Casimir bounds for Fe₁₀ as a 2×5 grid

All 10 sites are Fe³⁺ (s = 5/2). H = Σ J Sᵢ·Sⱼ over 13 bonds (model values, cm⁻¹):
J = 20 on 1–2, 1–6, 2–3, 2–7, 3–4, 3–8, 4–5, 4–9, 5–10, 6–7, 7–8, 8–9, 9–10
Bound E₀, the lowest of its 6.0×10⁷ energies, by splitting H into solvable pieces.

Bounds, including those in the coupled state's steps, are rounded outwards (lower ones down, upper ones up). Gaps, the slack and its shares come from the printed numbers.

If H is a sum of pieces, E₀ is at least the sum of their lowest eigenvalues. S(A) sums the spins on the sites A, so S(A)² = Σ s(s+1) + 2Σ Sᵢ·Sⱼ. Two such spins of sizes a and b, coupled to c (written a ⊗ b → c), have S(A)·S(B) = [c(c+1) − a(a+1) − b(b+1)]/2. Images are under the 4 symmetries generated by (1 5)(2 4)(6 10)(7 9) and (1 6)(2 7)(3 8)(4 9)(5 10).

Minimizing each bond, E₀ ≥ −13×20×(5/2)×(5/2 + 1) = −2275. That would need S₂·S(1,3,7) = −3×8.75 = −26.25, below its minimum −21.25.

A star is a site with some of its neighbours. A linear program shares the couplings among stars:
  10 S₂·S(1,3,7) ≥ −10×(5/2)×(15/2 + 1) = −212.5; likewise S₄·S(3,5,9), S₇·S(2,6,8) and S₉·S(4,8,10)
  10 S₃·S(2,4,8) ≥ −10×(5/2)×(15/2 + 1) = −212.5; likewise S₈·S(3,7,9)
  10 S₁·S(2,6) ≥ −10×(5/2)×(5 + 1) = −150; likewise S₅·S(4,10), S₆·S(1,7) and S₁₀·S(5,9)
Pairs in several pieces get their full J: 2×10 = 20 on 1–2, 1–6, 2–3, 2–7, 3–8 (and pairs equivalent by symmetry). So E₀ ≥ −4×212.5 − 2×212.5 − 4×150 = −1875. Bicliques such as S(1,7)·S(2,6) gain nothing.

Any state's mean energy bounds E₀ from above. A collinear state with 2, 4, 6, 8, 10 down satisfies every bond and gives −13×125 = −1625. In a coupled state Sᵢ acts as gᵢS(A) (projection theorem), with g = 1 at first. Joining A to B adds the energy K times the product S(A)·S(B), where K = Σ J gᵢgⱼ over the bonds between them:
  Align S(1,3,7) to 15/2: g = 1/3.
  Align S(4,8,10) to 15/2: g = 1/3.
  S(1,3,7) with S₂, 15/2 ⊗ 5/2 → 5: product (30 − 63.75 − 8.75)/2 = −21.25, K = 3×20×(1/3) = 20, energy −425; g scales by (63.75 − 21.25)/30 = 17/12 and −5/12.
  S(1,2,3,7) with S₅, 5 ⊗ 5/2 → 15/2: product (63.75 − 30 − 8.75)/2 = 12.5, K = 0, energy 0; g scales by (30 + 12.5)/63.75 = 2/3 and 1/3.
  S(1,2,3,5,7) with S₆, 15/2 ⊗ 5/2 → 5: product (30 − 63.75 − 8.75)/2 = −21.25, K = 2×20×(17/54) = 340/27, energy −7225/27; g scales by (63.75 − 21.25)/30 = 17/12 and −5/12.
  S(1,2,3,5,6,7) with S₉, 5 ⊗ 5/2 → 15/2: product (63.75 − 30 − 8.75)/2 = 12.5, K = 0, energy 0; g scales by (30 + 12.5)/63.75 = 2/3 and 1/3.
  S(1,2,3,5,6,7,9) with S(4,8,10), 15/2 ⊗ 15/2 → 0: product (0 − 63.75 − 63.75)/2 = −63.75, K = 3×20×(289/972)×(1/3) + 2×20×(17/54)×(1/3) + 3×20×(1/3)×(1/3) = 4085/243, energy < −1071.68.
So E₀ ≤ −425 − 7225/27 − 1071.68 < −1764.2, with S = 0.

method | certified E₀ | relative gap to −1829.1
13 bonds | ≥ −2275.0 | 24%
+ 28 stars | ≥ −1875.0 | 2.5%
+ 4 bicliques | ≥ −1875.0 | 2.5%
+ mixtures of S(A)², S(B)², S(A)·S(B) (0.4 s) | ≥ −1875.0 | 2.5%
SDP, ⟨O†O⟩ ≥ 0 for O linear in the spins (15 moments, <0.1 s) | ≥ −2275.1 | 24%
SDP, O quadratic (300 moments, 0.3 s) | ≥ −1831.4 | 0.13%
collinear | ≤ −1625.0 | 11%
coupled | ≤ −1764.2 | 3.5%
matrix-product state (80 multiplets kept, S = 0, 1 s) | ≤ −1829.1 | 0

Uncertified ⟨Sᵢ·Sⱼ⟩, averaged over images, in the matrix-product state (coupled state in brackets): −7.10 (−6.89) on 1–2, −7.54 (−6.69) on 1–6, −6.78 (−6.70) on 2–3, −6.91 (−7.08) on 2–7, −7.00 (−6.32) on 3–8. The last split's slack, −1829.1 + 1875 = 45.9, divides among its pieces by how far their means in that state (from unrounded correlations) exceed their minima:
piece | mean | minimum | share with images
10 S₂·S(1,3,7) | −208.0 | −212.5 | 39%
10 S₁·S(2,6) | −146.43 | −150 | 31%
10 S₃·S(2,4,8) | −205.7 | −212.5 | 30%